Inner projections for two electrons in a three-dimensional trap, with screened Coulomb repulsion

Two electrons in ℝ³ have H = ½(p₁² + p₂² + r₁² + r₂²) + V in oscillator units, with V = 80/(4r + r³) at distance r. E is the lowest level with relative angular momentum 2 (a singlet) and an unexcited centre of mass.

Bounds are rounded outwards (lower ones down, upper ones up). Gaps come from the printed numbers.

Write the state as f(r) times the free r² exp(−r²/4). On f, H = 5 + K + V, and means ⟨…⟩ have the weight r⁶ exp(−r²/2). Here Krᵏ = k rᵏ − k(k + 5) rᵏ⁻², so Kr = −6/r + r and Kr² = −14 + 2r². Its levels are 0, 2, 4, 6, … ⟨Krᵏ⟩ = 0 and ⟨r⟩ = μ = (16/5)√(2/π) ≈ 2.553231 give ⟨r⁻¹⟩ = (1/6)μ, ⟨r²⟩ = 7, ⟨r³⟩ = 8μ, ⟨r⁴⟩ = 63, ⟨r⁵⟩ = 80μ, ⟨r⁶⟩ = 693 and ⟨r⁷⟩ = 960μ.

Schwarz's inequality gives V ≥ |g⟩⟨g|/⟨g²/V⟩ for any g. Choosing g = (K − ε)f makes this weaker repulsion solvable: it lifts as many of K's levels above ε as the quadratic form G = ⟨fg⟩ + ⟨g²/V⟩ has negative directions. Try f = 1 + (10/3)r, with Kf = −20/r + (10/3)r and 1/V = (4r + r³)/80:
⟨f²⟩ = ⟨1 + (20/3)r + (100/9)r²⟩ = 1 + (20/3)μ + 700/9 = 709/9 + (20/3)μ
⟨f Kf⟩ = ⟨−20/r − 200/3 + (10/3)r + (100/9)r²⟩ = −(10/3)μ − 200/3 + (10/3)μ + 700/9 = 100/9
⟨(4r + r³)f²⟩ = ⟨4r + (80/3)r² + (409/9)r³ + (20/3)r⁴ + (100/9)r⁵⟩ = 4μ + 560/3 + (3272/9)μ + 420 + (8000/9)μ = 1820/3 + (11308/9)μ
⟨(4r + r³)f Kf⟩ = ⟨−80 − (800/3)r − (20/3)r² − (200/9)r³ + (10/3)r⁴ + (100/9)r⁵⟩ = 250/3 + (4000/9)μ
⟨(4r + r³)(Kf)²⟩ = ⟨1600/r − (400/3)r − (800/9)r³ + (100/9)r⁵⟩ = (800/3)μ − (400/3)μ − (6400/9)μ + (8000/9)μ = (2800/9)μ.
So G ≈ 21.0403 − 126.252ε + 47.6832ε², negative from 0.179 to 2.469. K's next level is 2, so this proves only E − 5 ≥ 2.

At ε = 2.423, two levels must be lifted:
f = 1 + 0.16r − 0.15r²
g = −0.96/r − 0.323 − 0.22768r + 0.06345r²
⟨fg⟩ ≈ −0.3971
⟨g²/V⟩ ≈ 0.2324;
f = 1 − 1.4r + 0.65r²
g = 8.4/r − 11.523 + 1.9922r − 0.27495r²
⟨fg⟩ ≈ ⟨8.4/r − 23.283 + 23.5844r − 10.55398r² + 1.67986r³ − 0.1787175r⁴⟩ ≈ −10.3166
⟨g²/V⟩ ≈ ⟨3.528/r − 9.67932 + 9.194424r − 4.9464r² + 2.593374r³ − 0.6864181r⁴ + 0.1325969r⁵ − 0.01369388r⁶ + 0.0009449688r⁷⟩ ≈ 10.3106.
G ≈ [[−0.1647, 0.000256], [0.000256, −0.0060]] is negative definite, so E − 5 ≥ 2.423. Bazley's projection on 1, 2, 4, 8 and 16 of K's eigenfunctions gives 2.000, 2.408, 2.42671, 2.4272259 and 2.427228582.

Building f from the first n of 1, r, r², …, with Rayleigh–Ritz in the same, encloses E − 5. Gaps are relative to V's shift of this level, about 2.43.
n | lower | upper | gap | time
2 | 1.99 | 2.57 | 24% | 40 ms
3 | 2.4239 | 2.4297 | 0.24% | 20 ms
4 | 2.42709 | 2.42729 | 0.0082% | 10 ms
6 | 2.42722835 | 2.42722871 | 1.5×10⁻⁵% | 20 ms
8 | 2.427228534 | 2.427228598 | 2.6×10⁻⁶% | 30 ms
So, with Bazley's lower bound, 7.427228582 ≤ E ≤ 7.427228598.